Ranking 4 shapes of H₆⁵⁺

Shape I: Sites 1–6 are fixed at (0,1,1), (1,0,2), (2,1,1), (3,0,0), (3,0,2) and (3,2,2), in units of 2.2/√3.
Shape II: Sites 1–6 are fixed at (0,0,0), (1,1,1), (2,0,0), (2,0,2), (3,1,1) and (4,2,2), in units of 2.2/√3.
Shape III: Sites 1–6 are fixed at (0,0,1), (0,2,1), (1,1,0), (1,1,2), (2,0,1) and (2,2,1), in units of 2.2/√3.
Shape IV: Sites 1–6 are fixed at (0,0,1), (0,2,1), (1,1,0), (1,3,0), (2,0,1) and (3,1,2), in units of 2.2/√3.
Each site holds a proton. An electron in ℝ³ has H = −½Δ − Σ Zᵢ/rᵢ in atomic units, Zᵢ being the 6 charges and rᵢ its distances to them. How do I, II, III and IV rank by the ground energy E, and by E + U with the nuclear repulsion U?

Bounds are rounded outwards (lower ones down, upper ones up). Differences and the percentage come from the printed bounds.

First, each one's point group, its repulsion, and the upper bound from an atomic orbital exp(−Zᵢrᵢ) on the best site:
I (Cs): U = 5/2.2 + 4/√(19.36/3) + 3/√(38.72/3) + 3/√(53.24/3) is in [5.3945, 5.3946]. Site 3 feels the potential 4/2.2 + 1/2.54 ≈ 2.21, and gives E ≤ −2.63.
II (C₁): U = 6/2.2 + 3/√(19.36/3) + 2/√(38.72/3) + 2/√(53.24/3) + 1/4.4 + 1/√38.72 is in [5.3276, 5.3277]. Site 2 feels the potential 3/2.2 + 1/2.54 + 1/4.21 ≈ 1.99, and gives E ≤ −2.43.
III (D₄h): U = 8/2.2 + 5/√(19.36/3) + 2/√(38.72/3) is in [6.1613, 6.1614]. Site 3 is as in I.
IV (C₁): U = 5/2.2 + 3/√(19.36/3) + 2/√(38.72/3) + 4/√(53.24/3) + 1/4.4 is in [5.1871, 5.1872]. Site 3 feels the potential 3/2.2 + 1/2.54 + 1/3.59 ≈ 2.04, and gives E ≤ −2.47.

By Lieb's monotonicity theorem, E can't fall if none of the 15 distances shrinks.
E(III) ≤ E(II): sending III's sites 1–6 to II's 1, 3, 2, 5, 6, 4 stretches R₁₄ from 2.2 to 4.21, R₁₅ from 2.54 to 6.22, R₂₅ from 3.59 to 4.4, R₃₅ from 2.2 to 4.21 and R₅₆ from 2.54 to 3.59.

Write E = −k²/2. Relative to −½Δ + k²/2, each k/rᵢ has the eigenvalue 1/n on the nth shell of Sturmians (hydrogen orbitals with exponent k) about its site. Raising these to 1/(N+1) past shell N can only strengthen the attraction, and dropping them only weaken it, so finite matrices enclose E (Birman–Schwinger). The table has these enclosures, and how many of the 6 pairs they order.
N | I | II | III | IV | by E | by E+U | time
2 | [−3.68, −1.67] | [−3.68, −1.69] | [−3.73, −1.93] | [−3.67, −1.60] | 0 | 0 | 70 ms
4 | [−2.85, −2.58] | [−2.85, −2.49] | [−3.10, −2.95] | [−2.76, −2.42] | 3 | 3 | 0.1 s
6 | [−2.806, −2.767] | [−2.779, −2.711] | [−3.064, −3.034] | [−2.695, −2.641] | 5 | 5 | 0.3 s
8 | [−2.798, −2.780] | [−2.768, −2.747] | [−3.057, −3.044] | [−2.684, −2.663] | 6 | 6 | 1.7 s

With the best bounds above, the differences in E are I − III in [0.246, 0.277], II − I in [0.012, 0.051] and IV − II in [0.063, 0.105]. So III < I < II < IV. The widest enclosure is 5.8% of the least difference between III and IV, 0.36. The single orbitals wrongly put IV below II. The differences in E + U are II − IV in [0.035, 0.078], I − II in [0.015, 0.055] and III − I in [0.489, 0.521]. So IV < II < I < III.